# A lower bound from separate bonds, with squares for the couplings between them: two C–C σ bonds and one C–N π bond of the molecule CC(C=N)OS with its C1–C2 bond stretched to 3.45 Å

The molecule C₃H₇NOS (SMILES CC(C=N)OS, with its heavy atoms numbered from the left), with its C1–C2 bond stretched from 1.53 to 3.45 Å. Bond lengths in Å: C2–C3 1.51; C3–N 1.25. We keep 6 electrons in 6 atom-centred combinations of RHF/6-31G orbitals, and freeze the other 50. They are 1 = sp(C2→C3), 2 = sp(C3→C2), 3 = p(C3), 4 = p(N), 5 = p(C1→C2), 6 = sp(C2→C1). Only the Coulomb integrals (pp|qq) and the larger exchange integrals (pq|pq) are kept, and the mean field of the others is included in h. Off-diagonal elements of h that are smaller than 20 millihartree are dropped.

H = Σ h_pq E_pq + ½ Σ (pq|rs) (E_pq E_rs − δ_qr E_ps), where E_pq = a†_p↑ a_q↑ + a†_p↓ a_q↓. It is defined by these rounded integrals, in units of 5 millihartree, with h_pq = h_qp and (pq|rs) = (qp|rs) = (rs|pq). Any others are zero.
h11 = −470, h22 = −478, h33 = −426, h44 = −352, h55 = −236, h66 = −405, h12 = −92, h16 = −10, h34 = −34, h36 = 20, h56 = −10
(11|11) = 161, (11|22) = 100, (11|33) = 75, (11|44) = 47, (11|55) = 35, (11|66) = 113, (22|22) = 162, (22|33) = 124, (22|44) = 67, (22|55) = 30, (22|66) = 69, (33|33) = 126, (33|44) = 71, (33|55) = 28, (33|66) = 57, (44|44) = 144, (44|55) = 24, (44|66) = 38, (55|55) = 109, (55|66) = 42, (66|66) = 122
(16|16) = 11, (23|23) = 14

Proved bounds are rounded outwards, the gaps between them come from the printed numbers, and a number after “at most” is rounded up. Means, estimates and other approximate numbers below are rounded one at a time, so a list of them can miss its exact total in the last digit, and one that shows as zero may just be small. The bounds and gains that are used to compare choices come from unrounded coefficients, so a proof with rounded ones can differ from them. Choices that are combined are tuned again together, so their gains do not simply add.

The aim is to bound the lowest energy E of 6 electrons from below, while solving nothing larger than two orbitals. Write E12 for E_pq with p = 1 and q = 2, n1 = E11, T12 = E12 + E21, d1 = n1 (n1 − 1)/2 for double occupation, and |X|² = X†X.

An exchange integral K = (pq|pq) contributes −½ K n_p n_q − 2K S_p·S_q + K P_pq to H, where S_p is the spin in orbital p and P_pq = (E_pq² + E_qp²)/2 moves a pair. Between fragments, count its first term as part of the Coulomb repulsion.

## Choosing the fragments

Keep together pairs of orbitals that form bonds in the Hartree–Fock state, and give each fragment the number of electrons that it has there, rounded:
A: orbitals 1 and 2, joined by h12 = −92, with two electrons
B: orbitals 3 and 4, joined by h34 = −34, with two electrons
C: orbitals 5 and 6, joined by h56 = −10, with two electrons
Solving each bond in the mean field of the rest gives occupations near m = (1, 1, 0.9, 1.1, 1, 1). The potential that these put on each orbital from the other fragments is (261.7, 278, 277, 176, 116.6, 269.6). Measure each fragment's excess of electrons Q, and each bond's dipole D, from them:
QA = n1 + n2 − 2, QB = n3 + n4 − 2, QC = n5 + n6 − 2
DA = (n1 − n2)/2, DB = (n3 − n4)/2 + 0.1, DC = (n5 − n6)/2

Then, with the mean field's double counting as the constant,
H = −684.4 + HA + HB + HC + W − 10 T16 + 20 T36 − 22 S1·S6 + 11 P16 − 28 S2·S3 + 14 P23
HA = −208.3 n1 − 200 n2 + 161 d1 + 162 d2 + 100 n1 n2 − 92 T12
HB = −149 n3 − 176 n4 + 126 d3 + 144 d4 + 71 n3 n4 − 34 T34
HC = −119.4 n5 − 135.4 n6 + 109 d5 + 122 d6 + 42 n5 n6 − 10 T56
W = 76.5 QA QB + 60.375 QA QC + 39 QA DB − 55.75 QA DC + 36.75 QB QC − 31 QB DA − 21.5 QB DC + 21.75 QC DA + 11.5 QC DB − 22 DA DB − 33.5 DA DC − 15 DB DC

## A trial state

Each bond's lowest singlet comes from a 3 × 3 matrix. With the electrons created in the order of their orbitals, up before down, the fragments' states are close to
φA = 44|20⟩ + 50|↑↓⟩ − 50|↓↑⟩ + 41|02⟩, with ⟨HA⟩ ≈ −464.25 and ⟨DA²⟩ ≈ 0.42
φB = 27|20⟩ + 50|↑↓⟩ − 50|↓↑⟩ + 38|02⟩, with ⟨HB⟩ ≈ −298.03 and ⟨DB²⟩ ≈ 0.29
φC = 11|20⟩ + 50|↑↓⟩ − 50|↓↑⟩ + 14|02⟩, with ⟨HC⟩ ≈ −217.96 and ⟨DC²⟩ ≈ 0.06
From the unrounded means, their product Φ has an energy of about −1664.62. Mixing in a little of what the couplings do to it, in amounts that are tuned numerically with the whole of H, gives
ψ = (1 + 0.06 DA DB + 0.08 DA DC + 0.05 E16 − 0.02 E26 − 0.15 E36 + 0.04 E46 + 0.05 E61 + 0.03 E62 − 0.17 E63 − 0.04 E64) Φ
and summing exactly over its determinants shows that E ≤ −1669.83.

## A first bound

Each T lies between −2 and 2, so the hops between fragments contribute at least −60. Each P_pq − 2 S_p·S_q is at least −1, as its two parts act on different occupations, so the exchange contributes at least −25. W has only cross terms, and since 2xy ≥ −x² − y², it becomes a sum of squares once enough of each Q² and D² is added. What is added is subtracted from that fragment's Hamiltonian. The amounts are tuned numerically. A Q² costs nothing so long as the fragment still prefers its own number of electrons, but a D² costs its mean value, so the tuning keeps those small.

Completing squares exactly, with the last Q eliminated, confirms that
W + 53 QA² + 61.7 QB² + 41.2 QC² + 36.2 DA² + 22.8 DB² + 43.5 DC² ≥ 0.
Subtract from each fragment's Hamiltonian all the terms that were added for it to complete squares, and also μQ, with μ = −28, which changes nothing as the Q add up to zero. Its lowest levels with each number of electrons, rounded down, are then these.

| fragment | 0 | 1 | 2 | 3 | 4 |
| --- | --- | --- | --- | --- | --- |
| A | −268.00 | −386.30 | −480.27 | −377.12 | −249.60 |
| B | −303.03 | −293.94 | −305.39 | −284.21 | −287.03 |
| C | −220.80 | −220.29 | −223.27 | −216.89 | −219.40 |

Adding the lowest of each gives E ≥ −684.4 − 60 − 25 − 480.27 − 305.39 − 223.27 = −1778.33.

The lower bound is at most 108.50 below the upper bound. Evaluating each nonnegative part in ψ shows where that slack lies.

| part | slack |
| --- | --- |
| the bound on the hops | 51.09 |
| the bound on the exchange | 25.03 |
| the quadratic form | 26.39 |
| fragment A, above its lowest level | 1.46 |
| fragment B, above its lowest level | 1.31 |
| fragment C, above its lowest level | 3.21 |
| rounding of the total and of the rows above | 0.01 |

## What to improve

The couplings lower the energy from Φ to ψ by only about 5.21, as they act at second order, while this bound pays for them at first order. The cure is to use squares whose large part gives zero on Φ.

For the hops, it may help to use each bond's bonding and antibonding orbitals, which are nearly full and nearly empty unless the bond is stretched. Name them after the bond, with a star for antibonding. Before normalizing, simple ones are
A = (1, 1) and A* = (1, −1) on orbitals 1 and 2, with ⟨nA*⟩ ≈ 0.01 in φA
B = (1, 1) and B* = (1, −1) on orbitals 3 and 4, with ⟨nB*⟩ ≈ 0.09 in φB
C = (1, 1) and C* = (1, −1) on orbitals 5 and 6, with ⟨nC*⟩ ≈ 0.53 in φC
Between the normalized orbitals, the hops are
−5 T(A, C) + 5 T(A, C*) − 5 T(A*, C) + 5 T(A*, C*) + 10 T(B, C) − 10 T(B, C*) + 10 T(B*, C) − 10 T(B*, C*)

With the best coefficients, better squares would gain this much (computed, not proved).

| better squares for | gain |
| --- | --- |
| the hops as they stand | 23.15 |
| the hops in terms of bonding and antibonding orbitals | 8.00 |
| the exchange | 20.35 |
| the dipoles | 25.36 |

Combined with the exchange and the dipoles, the two ways of treating the hops would gain about 73.68 and 48.11 in all, when tuned together. Treat the hops as they stand, the exchange and the dipoles.

Besides rounding, two things can make a proof fall short: its tuning leaves safety margins, and it doesn't split a coupling between two fragments if either unrounded part would be under a fifth of it.

## Squares for the charge transfer

Let [Q > 0] and [Q < 0] project on too many and too few electrons in the fragment of orbital p. Removing an electron from p either starts from Q > 0 or ends at Q < 0, so, summing over spin,
|α a_p [Q > 0] + τ a_q|²/α + |α′ a_p† [Q < 0] − τ a_q†|²/α′ = τ T_pq + α n_p [Q > 0] + (τ²/α) n_q + α′ (2 − n_p) [Q < 0] + (τ²/α′)(2 − n_q).
The terms with α and α′ act only on ionized fragments, whose levels have room to come down. A hop's coefficient can be split into a part τ for each of its ends, to use the room in both fragments. With tuned values, and rounding up,
−10 T16 + 26 n1 [QA > 0] + 3.85 n6 + 37(2 − n1) [QA < 0] + 2.71(2 − n6) ≥ 0
13 T36 + 27.8 n3 [QB > 0] + 6.08 n6 + 21.1(2 − n3) [QB < 0] + 8.01(2 − n6) ≥ 0
7 T36 + 11 n6 [QC > 0] + 4.46 n3 + 12.8(2 − n6) [QC < 0] + 3.83(2 − n3) ≥ 0

## Squares for the exchange

The spin S_p of one orbital in a bond turns the bond's singlet into its triplet. So does the anti-Hermitian spin current S_pq − S_qp, where S_pq = ½ a_p† σ a_q with σ the Pauli matrices. A combination Y of the two annihilates the singlet if, apart from its sign, the current's coefficient is the covalent amplitude divided by the sum of the ionic ones. Rounding that gives
Y1 = S1 − 0.59(S12 − S21)
Y2 = S2 + 0.59(S12 − S21)

For a spin S_r in another fragment, summing over components, |α Y_p + ½ τ S_r|²/α = τ S_p·S_r + α |Y_p|² + (τ²/4α) S_r², and α can grow until an excited level of p's fragment comes down to its ground state. With tuned values, and rounding up,
−22 S1·S6 + 50|Y1|² + 2.42 S6² ≥ 0
−28 S2·S3 + 36.5|Y2|² + 5.37 S3² ≥ 0

Removing a pair from orbital p, with b_p = a_p↓ a_p↑, either starts from Q > 0 in its fragment or ends at Q < −1. With brackets for the projectors on these, and e_p = 1 − n_p + d_p for an empty orbital, the squares |α b_p [Q > 0] + τ b_q|²/α + |α′ b_p† [Q < −1] + τ b_q†|²/α′ give, after rounding up,
11 P16 + 22.8 d1 [QA > 0] + 5.31 d6 + 26.4 e1 [QA < −1] + 4.59 e6 ≥ 0
14 P23 + 36.3 d2 [QA > 0] + 5.4 d3 + 51.2 e2 [QA < −1] + 3.83 e3 ≥ 0

## Squares for the dispersion

Give half of each product of two dipoles to each of its bonds. The terms of W with a dipole are then Σ D V, where the fields are
VA = −31 QB + 21.75 QC − 11 DB − 16.75 DC
VB = 39 QA + 11.5 QC − 11 DA − 7.5 DC
VC = −55.75 QA − 21.5 QB − 16.75 DA − 7.5 DB
D doesn't vanish on a bond's state φ, but the anti-Hermitian current E_pq − E_qp excites φ in nearly the same way. So R = D + y (E_pq − E_qp) nearly annihilates it, when y minimizes the length of Rφ:
RA = DA − 0.42(E12 − E21), with ⟨|RA|²⟩ ≈ 0.001 in φA
RB = DB − 0.32(E34 − E43), with ⟨|RB|²⟩ ≈ 0.002 in φB
RC = DC − 0.12(E56 − E65), with ⟨|RC|²⟩ ≈ 0.001 in φC
The current drops out of the cross term of the square w |R + V/2w|² = w |R|² + D V + V²/4w, because it commutes with V. That replaces D V by −V²/4w, a polarization energy, and subtracts w |R|² from the bond's Hamiltonian. So w can grow until that brings one of the bond's other levels down to φ. Tuning all the coefficients together gives w = 98 for A, w = 47.8 for B and w = 51.9 for C. What is left of W is its terms with two Q, which we call W′.

## The improved bound

Completing squares exactly, with the last Q eliminated, confirms that
W′ − VA²/392 − VB²/191.2 − VC²/207.6 + 63.6 QA² + 31.2 QB² + 22.6 QC² + 5.1 DA² + 4.5 DB² + 4.9 DC² ≥ 0.
Subtract from each fragment's Hamiltonian all the terms that were added for it to complete squares, and also μQ, with μ = −29, which changes nothing as the Q add up to zero. Its lowest levels with each number of electrons, rounded down, are then these.

| fragment | 0 | 1 | 2 | 3 | 4 |
| --- | --- | --- | --- | --- | --- |
| A | −464.00 | −465.96 | −467.22 | −466.04 | −401.10 |
| B | −237.02 | −310.99 | −311.83 | −310.59 | −233.25 |
| C | −200.03 | −241.18 | −241.94 | −240.73 | −190.17 |

Adding the lowest of each gives E ≥ −684.4 − 467.22 − 311.83 − 241.94 = −1705.39.

The lower bound is at most 35.56 below the upper bound. Evaluating each nonnegative part in ψ shows where that slack lies.

| part | slack |
| --- | --- |
| the squares for T16 | 5.41 |
| the squares for T36 | 17.24 |
| the squares for S1·S6 | 1.69 |
| the squares for P16 | 0.54 |
| the squares for S2·S3 | 2.80 |
| the squares for P23 | 1.41 |
| the square with RA | 0.47 |
| the square with RB | 0.31 |
| the square with RC | 0.79 |
| the quadratic form | 2.87 |
| fragment A, above its lowest level | 0.79 |
| fragment B, above its lowest level | 0.19 |
| fragment C, above its lowest level | 1.03 |
| rounding of the total and of the rows above | 0.02 |

## Result

So −1705.39 ≤ E ≤ −1669.83 is proved for this Hamiltonian. The window is 35.56 wide (about 178 millihartree). Diagonalizing in floating point gives E ≈ −1671.87, which isn't part of the proof.

# The same method for two C–H σ bonds and one lone pair of dimethylamine with its C3–H10 bond stretched to 1.90 Å

Dimethylamine (C₂H₇N, SMILES CNC, with its heavy atoms numbered from the left), with its C3–H10 bond stretched from 1.09 to 1.90 Å. Bond lengths in Å: C3–H8 1.09. We keep 6 electrons in 5 atom-centred combinations of RHF/cc-pVDZ orbitals, and freeze the other 20. They are 1 = sp(C3→H10), 2 = s(H10), 3 = sp(C3→H8), 4 = s(H8), 5 = sp(N). Only the Coulomb integrals (pp|qq) and the larger exchange integrals (pq|pq) are kept, and the mean field of the others is included in h. Off-diagonal elements of h that are smaller than 20 millihartree are dropped.

H = Σ h_pq E_pq + ½ Σ (pq|rs) (E_pq E_rs − δ_qr E_ps), where E_pq = a†_p↑ a_q↑ + a†_p↓ a_q↓. It is defined by these rounded integrals, in units of 5 millihartree, with h_pq = h_qp and (pq|rs) = (qp|rs) = (rs|pq). Any others are zero.
h11 = −456, h22 = −330, h33 = −487, h44 = −382, h55 = −442, h12 = −26, h13 = −10, h15 = −8, h24 = −6, h34 = −80, h35 = −10
(11|11) = 130, (11|22) = 65, (11|33) = 120, (11|44) = 73, (11|55) = 59, (22|22) = 129, (22|33) = 53, (22|44) = 41, (22|55) = 39, (33|33) = 163, (33|44) = 101, (33|55) = 60, (44|44) = 161, (44|55) = 47, (55|55) = 144
(13|13) = 12

The aim is to bound the lowest energy E of 6 electrons from below, while solving nothing larger than two orbitals.

## Choosing the fragments

Keep together pairs of orbitals that form bonds in the Hartree–Fock state, and give each fragment the number of electrons that it has there, rounded:
A: orbitals 1 and 2, joined by h12 = −26, with two electrons
B: orbitals 3 and 4, joined by h34 = −80, with two electrons
C: orbital 5, with two electrons
Solving each bond in the mean field of the rest gives occupations near m = (0.9, 1.1, 1.1, 0.9, 2). The potential that these put on each orbital from the other fragments is (309.1, 173.2, 280.9, 204.8, 204.3). Measure each fragment's excess of electrons Q, and each bond's dipole D, from them:
QA = n1 + n2 − 2, QB = n3 + n4 − 2, QC = n5 − 2
DA = (n1 − n2)/2 + 0.1, DB = (n3 − n4)/2 − 0.1

Then, with the mean field's double counting as the constant,
H = −685.31 + HA + HB + HC + W − 10 T13 − 8 T15 − 6 T24 − 10 T35 − 24 S1·S3 + 12 P13
HA = −146.9 n1 − 156.8 n2 + 130 d1 + 129 d2 + 65 n1 n2 − 26 T12
HB = −206.1 n3 − 177.2 n4 + 163 d3 + 161 d4 + 101 n3 n4 − 80 T34
HC = −237.7 n5 + 144 d5
W = 70.25 QA QB + 49 QA QC + 26.5 QA DB + 53.5 QB QC + 46.5 QB DA + 20 QC DA + 13 QC DB + 29 DA DB

## A trial state

Each bond's lowest singlet comes from a 3 × 3 matrix. With the electrons created in the order of their orbitals, up before down, the fragments' states are close to
φA = 25|20⟩ + 50|↑↓⟩ − 50|↓↑⟩ + 31|02⟩, with ⟨HA⟩ ≈ −267.91 and ⟨DA²⟩ ≈ 0.24
φB = 48|20⟩ + 50|↑↓⟩ − 50|↓↑⟩ + 36|02⟩, with ⟨HB⟩ ≈ −416.31 and ⟨DB²⟩ ≈ 0.41
φC = |2⟩, with ⟨HC⟩ ≈ −331.40
From the unrounded means, their product Φ has an energy of about −1700.91. Mixing in a little of what the couplings do to it, in amounts that are tuned numerically with the whole of H, gives
ψ = (1 − 0.09 DA DB + 0.04 E13 + 0.02 E14 + 0.07 E15 + 0.02 E24 − 0.02 E25 + 0.03 E31 + 0.04 E35 + 0.02 E42 − 0.02 E45) Φ
and summing exactly over its determinants shows that E ≤ −1702.72.

## A first bound

Each T lies between −2 and 2, so the hops between fragments contribute at least −68. Each P_pq − 2 S_p·S_q is at least −1, as its two parts act on different occupations, so the exchange contributes at least −12.

Completing squares exactly, with the last Q eliminated, confirms that
W + 57.1 QA² + 94.2 QB² + 70.8 QC² + 27.8 DA² + 18.6 DB² ≥ 0.
Subtract from each fragment's Hamiltonian all the terms that were added for it to complete squares, and also μQ, with μ = −22, which changes nothing as the Q add up to zero. Its lowest levels with each number of electrons, rounded down, are then these.

| fragment | 0 | 1 | 2 | 3 | 4 |
| --- | --- | --- | --- | --- | --- |
| A | −272.68 | −264.27 | −275.88 | −264.52 | −273.08 |
| B | −420.99 | −393.68 | −424.08 | −368.83 | −371.59 |
| C | −327.20 | −330.50 | −331.40 | none | none |

Adding the lowest of each gives E ≥ −685.31 − 68 − 12 − 275.88 − 424.08 − 331.4 = −1796.67.

The lower bound is at most 93.95 below the upper bound.

| part | slack |
| --- | --- |
| the bound on the hops | 65.07 |
| the bound on the exchange | 12.01 |
| the quadratic form | 14.81 |
| fragment A, above its lowest level | 1.45 |
| fragment B, above its lowest level | 0.60 |
| fragment C, above its lowest level | 0.01 |

## What to improve

The couplings lower the energy from Φ to ψ by only about 1.81, as they act at second order, while this bound pays for them at first order.

For the hops, it may help to use each bond's bonding and antibonding orbitals, which are nearly full and nearly empty unless the bond is stretched. Before normalizing, simple ones are
A = (1, 1) and A* = (1, −1) on orbitals 1 and 2, with ⟨nA*⟩ ≈ 0.15 in φA
B = (1, 1) and B* = (1, −1) on orbitals 3 and 4, with ⟨nB*⟩ ≈ 0.02 in φB
Between the normalized orbitals, the hops are
−8 T(A, B) − 2 T(A, B*) − 2 T(A*, B) − 8 T(A*, B*) − (8/√2) T(A, 5) − (8/√2) T(A*, 5) − (10/√2) T(B, 5) − (10/√2) T(B*, 5)

With the best coefficients, better squares would gain this much (computed, not proved).

| better squares for | gain |
| --- | --- |
| the hops as they stand | 50.08 |
| the hops in terms of bonding and antibonding orbitals | 58.69 |
| the exchange | 9.23 |
| the dipoles | 14.48 |

Combined with the exchange and the dipoles, the two ways of treating the hops would gain about 78.23 and 83.36 in all, when tuned together. Treat the hops in terms of bonding and antibonding orbitals, the exchange and the dipoles.

## Squares for the hops that Pauli's principle blocks

A hop τ T between two nearly full orbitals p and q can hardly act. Summing over spin, |α a_p† − τ a_q†|²/α = τ T_pq + α (2 − n_p) + (τ²/α)(2 − n_q), in which both new terms nearly vanish on Φ. Between two nearly empty orbitals, use |α a_p + τ a_q|²/α in the same way. With α tuned, and rounding up,
−8 T(A, B) + 4.48(2 − nA) + 14.3(2 − nB) ≥ 0
−8 T(A*, B*) + 4.39 nA* + 14.6 nB* ≥ 0
−(8/√2) T(A, 5) + 2.47(2 − nA) + 13(2 − n5) ≥ 0
−(10/√2) T(B, 5) + 5.49(2 − nB) + 9.11(2 − n5) ≥ 0

Bond A doesn't fit that premise well: 2 − nA and nA* both have a mean of about 0.15 in Φ, so its terms don't nearly vanish, and its squares, though still valid, can leave more slack.

## Squares for the charge transfer

With tuned values, and rounding up,
−2 T(A, B*) + 1.91 nA [QA > 0] + 2.1 nB* + 17(2 − nA) [QA < 0] + 0.24(2 − nB*) ≥ 0
−0.5 T(A*, B) + 2.9 nA* [QA > 0] + 0.09 nB + 1.3(2 − nA*) [QA < 0] + 0.2(2 − nB) ≥ 0
−1.5 T(A*, B) + 3.6 nB [QB > 0] + 0.63 nA* + 12(2 − nB) [QB < 0] + 0.19(2 − nA*) ≥ 0
−(8/√2) T(A*, 5) + 32(2 − n5) [QC < 0] + (2 − nA*) ≥ 0
−(7/√2) T(B*, 5) + 36 nB* [QB > 0] + 0.69 n5 + 6.23(2 − nB*) [QB < 0] + 3.94(2 − n5) ≥ 0
−(3/√2) T(B*, 5) + 12(2 − n5) [QC < 0] + 0.38(2 − nB*) ≥ 0

## Squares for the exchange

The spin S_p of one orbital in a bond turns the bond's singlet into its triplet. So does the anti-Hermitian spin current S_pq − S_qp, where S_pq = ½ a_p† σ a_q with σ the Pauli matrices. A combination Y of the two annihilates the singlet if, apart from its sign, the current's coefficient is the covalent amplitude divided by the sum of the ionic ones. Rounding that gives
Y3 = S3 − 0.6(S34 − S43)

With tuned values, and rounding up,
−24 S1·S3 + 59|Y3|² + 2.45 S1² ≥ 0

Removing a pair from orbital p, with b_p = a_p↓ a_p↑, either starts from Q > 0 in its fragment or ends at Q < −1. With brackets for the projectors on these, and e_p = 1 − n_p + d_p for an empty orbital, the squares |α b_p [Q > 0] + τ b_q|²/α + |α′ b_p† [Q < −1] + τ b_q†|²/α′ give
12 P13 + 27.2 d3 [QB > 0] + 5.3 d1 + 95 e3 [QB < −1] + 1.52 e1 ≥ 0

## Squares for the dispersion

The terms of W with a dipole are then Σ D V, where the fields are
VA = 46.5 QB + 20 QC + 14.5 DB
VB = 26.5 QA + 13 QC + 14.5 DA
D doesn't vanish on a bond's state φ, but the anti-Hermitian current E_pq − E_qp excites φ in nearly the same way. So R = D + y (E_pq − E_qp) nearly annihilates it, when y minimizes the length of Rφ:
RA = DA − 0.28(E12 − E21), with ⟨|RA|²⟩ ≈ 0.003 in φA
RB = DB − 0.41(E34 − E43), with ⟨|RB|²⟩ ≈ 0.001 in φB
Tuning all the coefficients together gives w = 46.1 for A and w = 44.5 for B.

## The improved bound

Completing squares exactly, with the last Q eliminated, confirms that
W′ − VA²/184.4 − VB²/178 + 46.4 QA² + 53.8 QB² + 8.8 QC² + 2.3 DA² + 2.5 DB² ≥ 0.
Subtract from each fragment's Hamiltonian all the terms that were added for it to complete squares, and also μQ, with μ = −14, which changes nothing as the Q add up to zero. Its lowest levels with each number of electrons, rounded down, are then these.

| fragment | 0 | 1 | 2 | 3 | 4 |
| --- | --- | --- | --- | --- | --- |
| A | −268.49 | −272.46 | −275.31 | −274.33 | −271.45 |
| B | −416.35 | −418.81 | −420.06 | −418.04 | −366.25 |
| C | −203.30 | −331.24 | −332.78 | none | none |

Adding the lowest of each gives E ≥ −685.31 − 275.31 − 420.06 − 332.78 = −1713.46.

The lower bound is at most 10.74 below the upper bound.

| part | slack |
| --- | --- |
| the squares for T(A, B) | 0.92 |
| the squares for T(A, B*) | 0.54 |
| the squares for T(A*, B) | 0.54 |
| the squares for T(A*, B*) | 0.92 |
| the squares for T(A, 5) | 0.42 |
| the squares for T(A*, 5) | 0.87 |
| the squares for T(B, 5) | 0.34 |
| the squares for T(B*, 5) | 1.30 |
| the squares for S1·S3 | 1.43 |
| the squares for P13 | 0.81 |
| the square with RA | 0.46 |
| the square with RB | 0.15 |
| the quadratic form | 0.87 |
| fragment A, above its lowest level | 0.60 |
| fragment B, above its lowest level | 0.55 |
| fragment C, above its lowest level | 0.02 |

## Result

So −1713.46 ≤ E ≤ −1702.72 is proved for this Hamiltonian. The window is 10.74 wide (about 54 millihartree). Diagonalizing in floating point gives E ≈ −1703.05, which isn't part of the proof.